Sums of squares for the ladder with Ising legs and Heisenberg rungs in a field

Each cell n ∈ ℤ has two spins ½, with Pauli matrices (Xₙ, Yₙ, Zₙ) and (X′ₙ, Y′ₙ, Z′ₙ), and

H = Σₙ [XₙXₙ₊₁ + X′ₙX′ₙ₊₁ + 0.25 (XₙX′ₙ + YₙY′ₙ + ZₙZ′ₙ) − 0.75 (Zₙ + Z′ₙ)].

Bound the ground-state energy per cell, e, by writing H as a constant plus squares.

Bounds are rounded outwards (lower ones down, upper ones up). Gaps come from the printed numbers.

Term by term, e ≥ −4.25. Anticommuting terms do better: (X₁X₂ − 0.75Z₁)² = 1.5625 and (X′₁X′₂ + 0.25Y₁Y′₁ − 0.75Z′₁)² = 1.625, which leaves 0.25Z₁Z′₁ and 0.25X₁X′₁, so e ≥ −1.25 − √1.625 − 0.25 − 0.25 ≥ −3.025.

A square A†A has a nonnegative mean, and a Pauli string's lies in [−1, 1]. Write ≃ for equality once summed over translates.
A = 7 − 3Z′₁ + Y₁Y′₁ + 6X′₁X′₂ has A†A = 95 − 42Z′₁ + 14Y₁Y′₁ + 84X′₁X′₂.
B = 11 − 5Z₁ + 2Y₁Y′₁ + 10X₁X₂ has B†B = 250 − 110Z₁ + 44Y₁Y′₁ + 220X₁X₂.
C = 10 − 6Z₁ − 6Z′₁ + 7X₁X′₁ − Y₁Y′₁ + 4Z₁Z′₁ has C†C = 238 − 168Z₁ − 168Z′₁ + 148X₁X′₁ − 76Y₁Y′₁ + 166Z₁Z′₁.
The summand of H is then ≃ 0.0118 A†A + 0.00452 B†B + 0.00151 C†C − 2.61038 + 0.00088 Z₁ − 0.00072 Z′₁ + 0.02652 X₁X′₁ + 0.00068 Y₁Y′₁ − 0.00066 Z₁Z′₁ + 0.0056 X₁X₂ + 0.0088 X′₁X′₂, so e ≥ −2.65424, after subtracting the sizes of the leftover strings.

A better choice:
D = 4 − 5Z′₁ + 2X₁X′₁ + 2iY₁X′₁ − 4iY′₁X′₂ has D†D = 65 − 8Z₁ − 40Z′₁ + 16X₁X′₁ + 20Y₁Y′₁ + 40X′₁X′₂ + 16X₁Z′₁X′₂.
E = 11 − Z₂ + 3iX₁Y′₁ − iY₂X′₂ + 2Z₂Z′₂ + 12X′₁X′₂ + 5iX′₁Y′₂ has E†E = 305 − 22Z₂ − 124Z′₂ + 2X₂X′₂ + 44Z₂Z′₂ + 264X′₁X′₂ − 4X′₁Z₂X′₂ − 72X₁Z′₁X′₂ − 6X₁Y′₁Y₂X′₂ ≃ 305 − 22Z₁ − 124Z′₁ + 2X₁X′₁ + 44Z₁Z′₁ + 264X′₁X′₂ − 4X′₁Z₂X′₂ − 72X₁Z′₁X′₂ − 6X₁Y′₁Y₂X′₂.
F = 11 − 6Z₂ + iY₁X′₁ − 2iY₂X′₂ + 2Z₂Z′₂ + 7X₁X₂ + iX′₁Y′₂ + 3X₂X₃ has F†F = 225 − 132Z₂ − 24Z′₂ + 24X₂X′₂ + 44Z₂Z′₂ + 154X₁X₂ + 66X₂X₃ + 2Y₁Y′₂ + 42X₁X₃ − 14Z₁X′₁X₂ + 4X′₁Z₂X′₂ + 12Z₂X′₂X₃ + 28X₁Z₂X′₂ − 4Y₁X′₁Y₂X′₂ ≃ 225 − 132Z₁ − 24Z′₁ + 24X₁X′₁ + 44Z₁Z′₁ + 220X₁X₂ + 2Y₁Y′₂ + 42X₁X₃ − 2Z₁X′₁X₂ + 4X′₁Z₂X′₂ + 28X₁Z₂X′₂ − 4Y₁X′₁Y₂X′₂.
G = 7 + 3iX₁Y′₁ + 3iY′₁X₂ + 2iY₂X′₂ + 11X₁X₂ + 4iY₁X₂ − 3X₂X₃ has G†G = 217 − 88Z₁ + 24Y₁Y′₁ + 172X₁X₂ − 42X₂X₃ − 66X₁X₃ + 12Z₂X′₂X₃ − 44X₁Z₂X′₂ + 12X₁Y′₁Y₂X′₂ ≃ 217 − 88Z₁ + 24Y₁Y′₁ + 130X₁X₂ − 66X₁X₃ + 12Z₁X′₁X₂ − 44X₁Z₂X′₂ + 12X₁Y′₁Y₂X′₂.
The summand of H is then ≃ 0.0099 D†D + 0.00221 E†E + 0.0033 F†F + 0.0021 G†G − 2.51575 − 0.00178 Z₁ − 0.00076 Z′₁ + 0.00798 X₁X′₁ + 0.0016 Y₁Y′₁ + 0.00756 Z₁Z′₁ + 0.001 X₁X₂ + 0.02056 X′₁X′₂ − 0.0066 Y₁Y′₂ − 0.0186 Z₁X′₁X₂ − 0.00436 X′₁Z₂X′₂ + 0.00072 X₁Z′₁X′₂ − 0.01194 X₁Y′₁Y₂X′₂ + 0.0132 Y₁X′₁Y₂X′₂, so e ≥ −2.61241, after subtracting the sizes of the leftover strings.

Matrix-product states of bond dimension χ give e ≤ −2.5020 (χ = 2) and −2.5038 (χ = 4 to 32). From its unrounded means, the best has ⟨D†D⟩ = 2.7, ⟨E†E⟩ = 1.58, ⟨F†F⟩ = 2.4 and ⟨G†G⟩ = 2.6. With their weights these contribute 0.027 + 0.003 + 0.008 + 0.005 = 0.043 to its excess of about 0.109 over −2.61241, and the leftover strings the rest. The best product state found has −2.4750, which puts the correlation energy at about 0.0288. Gaps to −2.5038 below are fractions of that.

A semidefinite program finds the best squares built from all strings, of limited length, in a window of sites (ordered 1, 1′, 2, …), with leftover terms of H bounded by their size:

most factors | most sites spanned | window | strings | e ≥ | gap | time
1 | 1 | 4 | 13 | −2.824 | 11× | 0.01 s
1 | 1 | 12 | 37 | −2.798 | 10× | 0.02 s
2 | 2 | 4 | 40 | −2.547 | 150% | 0.02 s
2 | 2 | 10 | 112 | −2.516 | 42% | 0.1 s
2 | 3 | 6 | 100 | −2.5069 | 11% | 0.1 s
3 | 3 | 4 | 112 | −2.547 | 150% | 0.05 s
3 | 3 | 6 | 208 | −2.5064 | 9.0% | 0.5 s
2 | 3 | 10 | 184 | −2.5053 | 5.2% | 0.9 s
3 | 4 | 6 | 397 | −2.5064 | 9.0% | 3 s

So −2.5053 ≤ e ≤ −2.5038. The lower bound comes from the row (2, 3, 10), by a separate certificate that is not printed. The row (2, 3, 6) falls from −2.5069 to −2.5074 when the squares may not use XₙX′ₙ anywhere, −2.5071 without the identity, −2.5071 without X′ₙX′ₙ₊₁, −2.5071 without XₙXₙ₊₁, −2.5070 without Xₙ, −2.5070 without X′ₙ, −2.5070 without X′ₙXₙ₊₁ and −2.5070 without Y′ₙX′ₙ₊₁. Other strings, which it uses no more than these, were not tested.

uncertified mean | best row's optimum | trial state
XₙXₙ₊₁ | −0.898 | −0.899
X′ₙX′ₙ₊₁ | −0.898 | −0.899
XₙX′ₙ | −0.888 | −0.895
YₙY′ₙ | −0.115 | −0.113
ZₙZ′ₙ | −0.010 | −0.010
Zₙ | 0.304 | 0.301
Z′ₙ | 0.304 | 0.301
YₙY′ₙ₊₁ | −0.002 | −0.001
XₙXₙ₊₂ | 0.893 | 0.894